Ground-state phase diagram of the lattice gas on the fcc lattice

The infinite fcc lattice consists of the integer points (x, y, z) with x + y + z even, with metric R² = x² + y² + z². Each site has an occupation n = 0 or 1, and H = Σ V nᵢnⱼ + Σ W nᵢnⱼnₖ − Σ μ nᵢ, counting each pair once, with couplings labelled by symmetry class. W acts on every image of the triangle (0,0,0), (1,1,0), (−1,0,1) (24 per site).

class | R² | example | pairs per site
1 | 2 | (0,0,0) to (1,1,0) | 6

Bound the ground-state energy per site, E₀, for all real V₁, W and μ.

With spatial averages θ = ⟨n⟩, P = ⟨nᵢnⱼ⟩ and T = ⟨nᵢnⱼnₖ⟩, the energy per site is E = −μθ + 6V₁P₁ + 24WT. An inequality that holds in every state of a small cluster can be averaged over all the cluster's symmetry images. That makes it a linear constraint on these moments in any configuration, periodic or not. Below, a, b, c, … are the values on a cluster's sites, in order, and brackets give the classes of their pairs.

On the pair a (0,0,0), b (1,1,0) [in class 1], L₁ = ⟨(1−a)(1−b)⟩ = 1 − 2θ + P₁ ≥ 0.
On the triangle a (0,0,0), b (1,1,0), c (−1,0,1) [ab, ac in class 1; abc in T], ⟨ab(1−c) + ac(1−b)⟩ = 2P₁ − 2T, so L₂ = P₁ − T ≥ 0.
On the sites of L₂, L₃ = ⟨a(1−b)(1−c)⟩ = θ − 2P₁ + T ≥ 0.
On the centred triangle a (0,1,−1), b (−1,−1,0), c (0,0,0), d (1,0,1) [ac, bc, cd in class 1; abc, acd, bcd in T], L₄ = ⟨abcd + c(1−a)(1−b)(1−d)⟩ = θ − 3P₁ + 3T ≥ 0.
On the tetrahedron a (−1,−1,0), b (0,0,0), c (1,0,1), d (0,1,1) [ab, bc, bd, cd in class 1; abc, abd in T], L₅ = ⟨a(1−c)(1−d) + bcd(1−a) + (1−a)(1−b)(1−c)(1−d)⟩ = 1 − 3θ + 4P₁ − 2T ≥ 0.
On the regular tetrahedron a (0,0,0), b (1,1,0), c (1,0,1), d (0,1,1) [all pairs in class 1], the integer N = a+b+c+d has ⟨N⟩ = 4θ and ⟨N²⟩ = 4θ + 12P₁, so (N−1)(N−2) ≥ 0 gives L₆ = 1 − 4θ + 6P₁ ≥ 0.
On the sites of L₆, N = a+b+c+d has ⟨N⟩ = 4θ and ⟨N²⟩ = 4θ + 12P₁, so (N−2)(N−3) ≥ 0 gives L₇ = 3 − 8θ + 6P₁ ≥ 0.
On a (1,0,−1), b (1,−1,0), c (0,0,0), d (2,0,0), e (1,1,0), f (1,0,1), g (0,1,1), add these lines, whose means follow the arrows:
  −2(c + e + f + g) − 4(a + b + d) → −20θ
  2(ab + ad + bd + cg + eg + fg) + ac + ae + bc + bf + de + df → 18P₁
  −(acg + aeg + bcg + bfg + deg + dfg) → −6T
Over 2⁷ states the least sum is −8, so L₈ = 4 − 10θ + 9P₁ − 3T ≥ 0.
On a cluster of 10 sites, optimized weights (not listed), checked on all 2¹⁰ states, give L₉ = 1 − 4θ + 9P₁ − 6T ≥ 0.

These, with the obvious T ≥ 0, enclose a polytope with 8 vertices. As E is linear, its least value at a vertex bounds E₀ from below.

vertex | k with Lₖ = 0 | θ | P₁ | T | E
I | 1, 2, 3, 5, 8, 9 | 1 | 1 | 1 | 6V₁ + 24W − μ
II | 2, 3, 4 | 0 | 0 | 0 | 0
III | 4, 6, 7 | 1/2 | 1/6 | 0 | (2V₁ − μ)/2
IV | 5, 7, 8 | 2/3 | 7/18 | 5/18 | (7V₁ + 20W − 2μ)/3
V | 1, 7, 8 | 3/4 | 1/2 | 1/3 | (12V₁ + 32W − 3μ)/4
VI | 1, 3, 4, 7 | 3/4 | 1/2 | 1/4 | (12V₁ + 24W − 3μ)/4
VII | 5, 6, 7, 9 | 1/2 | 1/6 | 1/12 | (2V₁ + 4W − μ)/2
VIII | 2, 6, 9 | 1/4 | 0 | 0 | −μ/4

Periodic structures realize these:
I: the full lattice.
II: the empty lattice.
III: particles only where y ≡ 0 mod 2 (2-site cell, L1₀ order).
IV: vacancies only where x − z ≡ 0 mod 3 (3-site cell, space group Immm).
V: vacancies only where 2x + z ≡ 0 mod 4 (4-site cell, D0₂₂ order).
VI: vacancies only at (0,0,0), with periods (2,0,0), (0,2,0), (0,0,2) (4-site cell, L1₂ order).
VII: particles only where 2x + z ≡ 0, 1 mod 4 (4-site cell, chalcopyrite-like order).
VIII: particles only at (0,0,0), with periods (2,0,0), (0,2,0), (0,0,2) (4-site cell, L1₂ order).

As all 8 are realized, the bound is always exact. A realized vertex is a ground state wherever no adjacent vertex (in brackets) is lower, for example:
II: 6V₁ + 24W ≥ μ (I), 2V₁ ≥ μ (III), 4V₁ + 8W ≥ μ (VI), μ ≤ 0 (VIII).
III: μ ≥ 2V₁ (II), 8V₁ + 24W ≥ μ (VI), W ≥ 0 (VII), μ ≥ 4V₁ (VIII).
IV: 11V₁ + 52W ≥ μ (I), 8V₁ + 16W ≥ μ (V), μ ≥ 8V₁ + 28W (VII).
V: 12V₁ + 64W ≥ μ (I), μ ≥ 8V₁ + 16W (IV), W ≤ 0 (VI).
VI: 12V₁ + 72W ≥ μ (I), μ ≥ 4V₁ + 8W (II), μ ≥ 8V₁ + 24W (III), W ≥ 0 (V).
VII: 10V₁ + 44W ≥ μ (I), W ≤ 0 (III), 8V₁ + 28W ≥ μ (IV), μ ≥ 4V₁ + 8W (VIII).
VIII: 8V₁ + 32W ≥ μ (I), μ ≥ 0 (II), 4V₁ ≥ μ (III), 4V₁ + 8W ≥ μ (VII).

The last table starts from the box in which each moment has its own range, and admits the Lₖ by cluster size. It counts the region's vertices and those that a structure realizes. The searches whose results were kept took 0.4 s, with candidate clusters and inequalities already listed.

inequalities | vertices | realized | relative volume
none | 8 | 2 | 58.9
up to 2 sites | 8 | 2 | 44.2
up to 3 sites | 4 | 2 | 1.64
up to 4 sites | 8 | 6 | 1.07
up to 7 sites | 9 | 8 | 1.06
up to 10 sites | 8 | 8 | 1.00